From DQG towards DQG+T1+T2, one inequality at a time: triplet SiC at 2.5 Å, (8e, 8o)

The bond is stretched from 1.72 to 2.5 Å. H is the Coulomb Hamiltonian of 8 electrons in the 8 natural orbitals of a ³B₁ CASSCF/cc-pVDZ solution, with 6 inner orbitals (4 a₁, 1 b₁, 1 b₂) kept full. This finite model is defined by its integrals in double precision, and its lower bounds say nothing about the continuum.

Orbitals (C2v labels; main atomic weights):
1 (a₁): σ; Si 3s 71%, C 2s 25%
2 (a₁): σ*; C 2s 63%, Si 3s 26%
3 (b₂): π; Si 3p 53%, C 2p 46%
4 (a₁): σ; C 2p 60%, Si 3p 32%
5 (b₁): π; C 2p 74%, Si 3p 25%
6 (b₂): π*; C 2p 54%, Si 3p 46%
7 (b₁): π*; Si 3p 74%, C 2p 25%
8 (a₁): σ*; Si 3p 55%, C 2p 37%

The determinant Φ with occupations |22211000⟩ and unpaired spins up lies at −326.4493 hartree. E is H's lowest triplet eigenvalue, in millihartree (mEh) from there, and −E will be called the correlation energy. Starting from the DQG lower bound, how much does each short violated inequality of type T1 or T2 buy?

Energy bounds are rounded outwards (lower ones down, upper ones up). The gaps and percentages that follow come from the printed numbers.

⟨H⟩ is linear in the one- and two-electron density matrices (the moments), so its minimum under conditions that every state obeys is a lower bound, here certified in interval arithmetic. The minimizing moments are called the optimum. With annihilators a, occupations n = a†a and their total N, ⟨B†B⟩ ≥ 0 for any linear combination B of monomials aa (D), a†a† (Q) or a†a (G). For aaa (T1) or a†aa (T2), the three-electron terms cancel in ⟨B†B + BB†⟩ ≥ 0. With S_z = S = 1, the sum rules are ⟨X(N↑ − 5)⟩ = ⟨X(N↓ − 3)⟩ = ⟨XS₊⟩ = 0 for X = 1 or a†a.

Full CI (592 ³B₁ functions) gives a state Ψ with the leading weights |22211000⟩ 0.707, |22011200⟩ 0.106, |22111100⟩ 0.049, |22110110⟩ 0.029, |22101101⟩ 0.013, |22000211⟩ 0.010 and occupations 1.967, 1.930, 1.626, 0.983, 0.936, 0.379, 0.100, 0.079. Another triplet lies only about 2.4 mEh higher, so an optimum may resemble a mixture of states more than Ψ. Ψ proves E ≤ −159.82 and is numerically exact, so a lower bound's gap to that is its own slack. DQG gives E ≥ −203.6, a gap of 27% of the correlation energy, and DQG+T1+T2 gives E ≥ −168.25 (5.3%, in 15 s). Each step below finds a few monomials that expose a violation in the last optimum, imposes the condition on all their combinations (a small block of its matrix), and minimizes again. Progress is given as a share of the way from DQG to DQG+T1+T2. Moments are uncertified, and those of the DQG optimum include the occupations 1.916, 1.876, 1.208, 1.173, 1.091, 0.334, 0.277, 0.125.

Step 1. The optimum violates T1 on orbitals 3 [π] and 6 [π*]. For B = a₆↑a₃↓a₃↑ (braces are anticommutators), {B†, B} = n₃↑n₃↓n₆↑ + (1−n₃↑)(1−n₃↓)(1−n₆↑) = 1 − n₃↑ − n₃↓ − n₆↑ + n₃↑n₃↓ + n₃↑n₆↑ + n₃↓n₆↑ has the mean 0.004 in Ψ, but −0.023 in that optimum. Then E ≥ −203.5, up by 0.1, and 0.3% of the way.

Step 2. The optimum violates T1 on orbitals 2 [σ*], 3 [π] and 6 [π*]. Take B₁ = a₃↑a₂↓a₂↑ and B₂ = a₆↓a₆↑a₃↑.
rounded mean of | Ψ | after step 1
{B₁†, B₁} = n₂↑n₂↓n₃↑ + (1−n₂↑)(1−n₂↓)(1−n₃↑) = 1 − n₂↑ − n₂↓ − n₃↑ + n₂↑n₂↓ + n₂↑n₃↑ + n₂↓n₃↑ | 0.800 | 0.798
{B₂†, B₂} = n₃↑n₆↑n₆↓ + (1−n₃↑)(1−n₆↑)(1−n₆↓) | 0.004 | −0.004
{B₁†, B₂} = [n₃↑ + (1−n₃↑)]a†₂↑a†₂↓a₆↓a₆↑ = a†₂↑a†₂↓a₆↓a₆↑ | −0.040 | −0.097
The last column's −0.004 for B₂ is already impossible, and the cross term makes it worse. For B = B₁ + 5B₂, ⟨B†B + BB†⟩ = 0.798 − 25×0.004 − 10×0.097 = −0.272, against 0.500 in Ψ. Then E ≥ −203.5, with no visible gain.

Step 3. The optimum violates T1 on orbitals 5 [π] and 7 [π*]. For B = a₇↑a₅↓a₅↑, {B†, B} = n₅↑n₅↓n₇↑ + (1−n₅↑)(1−n₅↓)(1−n₇↑) = 1 − n₅↑ − n₅↓ − n₇↑ + n₅↑n₅↓ + n₅↑n₇↑ + n₅↓n₇↑ has the mean 0.016 in Ψ, but −0.016 in that optimum. Then E ≥ −203.5, with no visible gain.

Step 4. The optimum violates T1 on orbitals 1 [σ], 3 [π] and 6 [π*]. Take B₁ = a₃↓a₃↑a₁↓ and B₂ = a₆↑a₃↓a₁↓.
rounded mean of | Ψ | after step 3
{B₁†, B₁} = n₁↓n₃↑n₃↓ + (1−n₁↓)(1−n₃↑)(1−n₃↓) = 1 − n₁↓ − n₃↑ − n₃↓ + n₁↓n₃↑ + n₁↓n₃↓ + n₃↑n₃↓ | 0.747 | 0.341
{B₂†, B₂} = n₁↓n₃↓n₆↑ + (1−n₁↓)(1−n₃↓)(1−n₆↑) | 0.033 | −0.004
{B₁†, B₂} = −[n₁↓n₃↓ − (1−n₁↓)(1−n₃↓)]a†₃↑a₆↑ = (1 − n₁↓ − n₃↓)a†₃↑a₆↑ | −0.104 | −0.055
The last column's −0.004 for B₂ is already impossible, and the cross term makes it worse. For B = B₁ + 4B₂, ⟨B†B + BB†⟩ = 0.341 − 16×0.004 − 8×0.055 = −0.163, against 0.443 in Ψ. Then E ≥ −203.3, up by 0.2, and 0.8% of the way.

Step 5. The optimum violates T1 on orbitals 1 [σ], 5 [π] and 7 [π*]. Take B₁ = a₇↓a₇↑a₁↓ and B₂ = a₇↑a₅↓a₁↓.
rounded mean of | Ψ | after step 4
{B₁†, B₁} = n₁↓n₇↑n₇↓ + (1−n₁↓)(1−n₇↑)(1−n₇↓) = 1 − n₁↓ − n₇↑ − n₇↓ + n₁↓n₇↑ + n₁↓n₇↓ + n₇↑n₇↓ | 0.013 | 0.028
{B₂†, B₂} = n₁↓n₅↓n₇↑ + (1−n₁↓)(1−n₅↓)(1−n₇↑) | 0.011 | 0.006
{B₁†, B₂} = −[n₁↓n₇↑ − (1−n₁↓)(1−n₇↑)]a†₇↓a₅↓ = (1 − n₁↓ − n₇↑)a†₇↓a₅↓ | 0.000 | 0.030
In the last column the cross term's size exceeds the Cauchy–Schwarz limit √(0.028×0.006) = 0.013. For B = B₁ − B₂, ⟨B†B + BB†⟩ = 0.028 + 0.006 − 2×0.030 = −0.026, against 0.024 in Ψ. Then E ≥ −203.0, up by 0.3, and 1.7% of the way.

Step 6. The optimum violates T1 on orbitals 2 [σ*], 3 [π], 4 [σ], 6 [π*] and 8 [σ*]. Take B₁ = a₈↑a₃↓a₂↓ and B₂ = a₆↑a₄↓a₂↓.
rounded mean of | Ψ | after step 5
{B₁†, B₁} = n₂↓n₃↓n₈↑ + (1−n₂↓)(1−n₃↓)(1−n₈↑) = 1 − n₂↓ − n₃↓ − n₈↑ + n₂↓n₃↓ + n₂↓n₈↑ + n₃↓n₈↑ | 0.029 | 0.029
{B₂†, B₂} = n₂↓n₄↓n₆↑ + (1−n₂↓)(1−n₄↓)(1−n₆↑) | 0.027 | 0.012
{B₁†, B₂} = [n₂↓ + (1−n₂↓)]a†₃↓a†₈↑a₆↑a₄↓ = a†₃↓a†₈↑a₆↑a₄↓ | 0.008 | 0.030
In the last column the cross term's size exceeds the Cauchy–Schwarz limit √(0.029×0.012) = 0.019. For B = B₁ − B₂, ⟨B†B + BB†⟩ = 0.029 + 0.012 − 2×0.030 = −0.019, against 0.040 in Ψ. Then E ≥ −202.9, up by 0.1, and 2.0% of the way.

Step 7. The optimum violates T1 on orbitals 2 [σ*], 5 [π] and 7 [π*]. Take B₁ = a₅↑a₂↓a₂↑ and B₂ = a₇↓a₇↑a₅↑.
rounded mean of | Ψ | after step 6
{B₁†, B₁} = n₂↑n₂↓n₅↑ + (1−n₂↑)(1−n₂↓)(1−n₅↑) = 1 − n₂↑ − n₂↓ − n₅↑ + n₂↑n₂↓ + n₂↑n₅↑ + n₂↓n₅↑ | 0.871 | 0.837
{B₂†, B₂} = n₅↑n₇↑n₇↓ + (1−n₅↑)(1−n₇↑)(1−n₇↓) | 0.029 | 0.000
{B₁†, B₂} = [n₅↑ + (1−n₅↑)]a†₂↑a†₂↓a₇↓a₇↑ = a†₂↑a†₂↓a₇↓a₇↑ | −0.059 | −0.094
In the last column B₂ has a mean square of about zero, which by Cauchy–Schwarz leaves no room for such a cross term. For B = B₁ + 6B₂, ⟨B†B + BB†⟩ = 0.837 + 36×0.000 − 12×0.094 = −0.291, against 1.207 in Ψ. Then E ≥ −202.9, with no visible gain.

Step 8. The optimum violates T2 on orbitals 3 [π], 4 [σ], 6 [π*] and 8 [σ*]. Take B₁ = a†₄↑a₆↓a₆↑ and B₂ = a†₈↑a₆↓a₃↑.
rounded mean of | Ψ | after step 7
{B₁†, B₁} = (1−n₄↑)n₆↑n₆↓ + n₄↑(1−n₆↑)(1−n₆↓) = n₄↑ − n₄↑n₆↑ − n₄↑n₆↓ + n₆↑n₆↓ | 0.753 | 0.740
{B₂†, B₂} = n₃↑n₆↓(1−n₈↑) + (1−n₃↑)(1−n₆↓)n₈↑ | 0.039 | 0.000
{B₁†, B₂} = −[n₆↓ + (1−n₆↓)]a†₆↑a†₈↑a₄↑a₃↑ = −a†₆↑a†₈↑a₄↑a₃↑ | −0.070 | −0.085
In the last column B₂ has a mean square of about zero, which by Cauchy–Schwarz leaves no room for such a cross term. For B = B₁ + 6B₂, ⟨B†B + BB†⟩ = 0.740 + 36×0.000 − 12×0.085 = −0.280, against 1.317 in Ψ. Then E ≥ −202.9, with no visible gain.

Some later steps, taken in the same way:
step | type | the block's lowest eigenvalue | E ≥ | of the way | gap over −E
10 | T1 | −0.015 | −202.7 | 2.5% | 27%
15 | T1 | −0.0073 | −202.5 | 3.1% | 27%
20 | T1 | −0.011 | −202.3 | 3.7% | 27%
30 | T1 | −0.0048 | −201.9 | 4.8% | 26%
40 | T1 | −0.0058 | −201.4 | 6.2% | 26%

At step 10, withdrawing the block of step 1, 2, 3, 4, 5, 6, 7 or 8 would cost under 0.1, 0.1, under 0.1, 0.2, 0.2, under 0.1, under 0.1 or under 0.1 mEh. After step 40, the whole matrices still have an eigenvalue of −0.031 in T1 and −0.044 in T2.